Temple's bound by hand for the lowest Pᵉ level of charges −2, −3, +6 with masses 4, 1, 20

Particles 1, 2 and 3 have charges −2, −3, +6 and masses 4, 1, 20, and move in continuous space. With ħ = 1,
H = p₁²/8 + p₂²/2 + p₃²/40 − 12/r₁ − 18/r₂ + 6/r₁₂,
where r₁ and r₂ are measured from particle 3 and p₃ = −p₁ − p₂.
The Pᵉ sector has L = 1 and even parity. It has no s orbitals, so its continuum starts at E∞ = −60, the 2p energy of the pair (1, 3), whose reduced mass is 10/3. Enclose its lowest level E₁ with a single exponential, relative to the binding energy B = E∞ − E₁.

Bounds are rounded outwards (lower ones down, upper ones up). Gaps and the final percentages come from the printed numbers.

Removing the recoil. Particle 3's kinetic energy and a share of particle 1's attraction form a hydrogenic problem, with no s wave in this sector, so p₃²/40 − 2/r₁ ≥ −20 × 2²/8. That leaves an atom with a fixed centre:
H ≥ H′ = p₁²/8 + p₂²/2 − 10/r₁ − 18/r₂ + 6/r₁₂ − 10

The next level. Removing the positive term 6/r₁₂ lowers the first levels to −100.5 (2p2p), −78 (2p3p), −72.722… (3p2p) and −70.125 (2p4p). On 2p2p, 2p3p and 3p2p, r₁₂ has the matrix D ≈ [0.30840, −0.091513, −0.022732; −0.091513, 0.70858, −0.0043239; −0.022732, −0.0043239, 0.42602], and by Cauchy–Schwarz 1/r₁₂ is at least the operator that is D⁻¹ on them and 0 elsewhere (Bazley's projection). Adding 6D⁻¹ to their energies gives [−80.182, 2.631, 1.111; 2.631, −69.191, 0.230; 1.111, 0.230, −58.577], with eigenvalues −80.827, −68.616 and −58.507. 2p4p and the higher states stay put, so, rounding down, E₂ ≥ −70.13. With no level in between, (H − E₁)(H + 70.13) ≥ 0, which is Temple's E₁ ≥ ⟨H⟩ − σ²/(−70.13 − ⟨H⟩) for a state with ⟨H⟩ < −70.13 and variance σ².

An uncorrelated function. Take φ = A exp(−20r₁ − 6r₂), with wⱼ = xⱼ + iyⱼ, A = w₁z₂ − z₁w₂ and θᵢ the angle at particle i:
Hφ/φ = −78.9 − 5.4/r₂ + 6/r₁₂ − 6 cos θ₃.
Here ⟨1/r₂⟩ = 3, ⟨1/r₁₂⟩ ≈ 2.790061 and ⟨cos θ₃⟩ = 0, so ⟨H⟩ ≈ −78.900000 − 16.200000 + 16.740366 = −78.359634, which rounds up to −78.3596. Also ⟨1/r₁₂²⟩ ≈ 9.995999, ⟨1/r₂²⟩ = 12, ⟨1/(r₂r₁₂)⟩ ≈ 10.46287, ⟨cos² θ₃⟩ = 0.2 and ⟨cos θ₃/r₁₂⟩ ≈ 0.2092687. The covariances of 1/r₂, 1/r₁₂ and cos θ₃ are
[3.0000, 2.0927, 0; 2.0927, 2.2116, 0.20927; 0, 0.20927, 0.20000].
Weighted by the coefficients in Hφ/φ, the diagonal gives 87.4800 + 79.6176 + 7.2000 and the cross terms −150.6744, so σ² ≈ 23.623. Subtracting 23.623/8.2296 gives −81.24 ≤ E₁ ≤ −78.3596.

A correlated function. Take φ = A exp(−20r₁ − 7r₂ + 0.6r₁₂):
Hφ/φ = −85.95 − 3.3/r₂ + 4.5/r₁₂ + 3 cos θ₁ + 4.2 cos θ₂ − 7 cos θ₃.
Here ⟨1/r₂⟩ ≈ 3.22347, ⟨1/r₁₂⟩ ≈ 2.92613, ⟨cos θ₁⟩ ≈ 0.322613, ⟨cos θ₂⟩ ≈ 0.921751 and ⟨cos θ₃⟩ ≈ −0.0276525, so ⟨H⟩ ≈ −85.9500 − 10.6375 + 13.1676 + 0.9678 + 3.8714 + 0.1936 = −78.3871, which rounds up to −78.387. The covariances of 1/r₂, 1/r₁₂, cos θ₁, cos θ₂ and cos θ₃ are
[3.51999, 2.28966, 0.228966, −0.140977, 0.00422931; 2.28966, 2.36400, −0.0367553, −0.105015, 0.228966; 0.228966, −0.0367553, 0.179874, −0.0105015, −0.165989; −0.140977, −0.105015, −0.0105015, 0.0152942, −0.0140977; 0.00422931, 0.228966, −0.165989, −0.0140977, 0.198603].
Weighted by the coefficients in Hφ/φ, the diagonal gives 38.33 + 47.87 + 1.62 + 0.27 + 9.73 and the cross terms −80.28, so σ² ≈ 17.54. Subtracting 17.54/8.257 gives −80.52 ≤ E₁ ≤ −78.387.

For scale, a separate calculation with 126 Hylleraas terms gives −78.56090 ≤ E₁ ≤ −78.56074, whose upper end gives B ≈ 18.6. These are several choices of exp(−αr₁ − βr₂ + γr₁₂), some tuned on a coarse grid:
choice | α, β, γ | E₁ ≤ | σ² | E₁ ≥ | gap/B
hydrogenic | 20, 60/7, 0 | −75.99 | 114.6 | −95.6 | 1.1
tuned for ⟨H⟩ at γ = 0 | 19.5, 6.5, 0 | −78.399 | 24.5 | −81.37 | 0.16
tuned for Temple at γ = 0 | 20, 6, 0 | −78.3596 | 23.623 | −81.24 | 0.15
tuned for ⟨H⟩ | 19.5, 6.5, 0.2 | −78.42 | 20.82 | −80.94 | 0.14
tuned for Temple | 20, 7, 0.6 | −78.387 | 17.54 | −80.52 | 0.11
exact cusps | 20, 60/7, 2.4 | −77.45 | 76.75 | −87.94 | 0.56

One more term, ψ = (1 + t f) A exp(−20r₁ − 7r₂ + 0.6r₁₂), with t chosen for the lower bound:
f | t | E₁ ≤ | σ² | E₁ ≥ | gap/B
r₁₂² | −0.34 | −78.33 | 16.46 | −80.34 | 0.11
r₁r₂ cos θ₃ | 1.6 | −78.46 | 11.93 | −79.90 | 0.077
(r₁ − r₂)² | 0.33 | −78.4007 | 16.62 | −80.42 | 0.11
r₂² | 0.95 | −78.28 | 16.5 | −80.31 | 0.11
The table leaves out f = r₁₂, r₁r₂, r₁, r₂ and (r₁₂ − r₂), each of which removes under 3% of the lower bound's error. For f = r₁r₂ cos θ₃, in Lehmann's form, E₁ ≥ −70.13 + ‖(H + 70.13)ψ‖²/⟨ψ|H + 70.13|ψ⟩ ≈ −70.13 − (85.72 − 5.589t + 1.719t²)/(8.257 + 0.08320t − 0.03164t²), which at t = 1.6 is at least −79.90.

Measured from −78.56074, that function's upper bound is 0.54% of B higher and its lower bound 7.2% lower, against 120% without repulsion. Bazley's small matrix itself gives E₁ ≥ −80.83, which is 12% lower.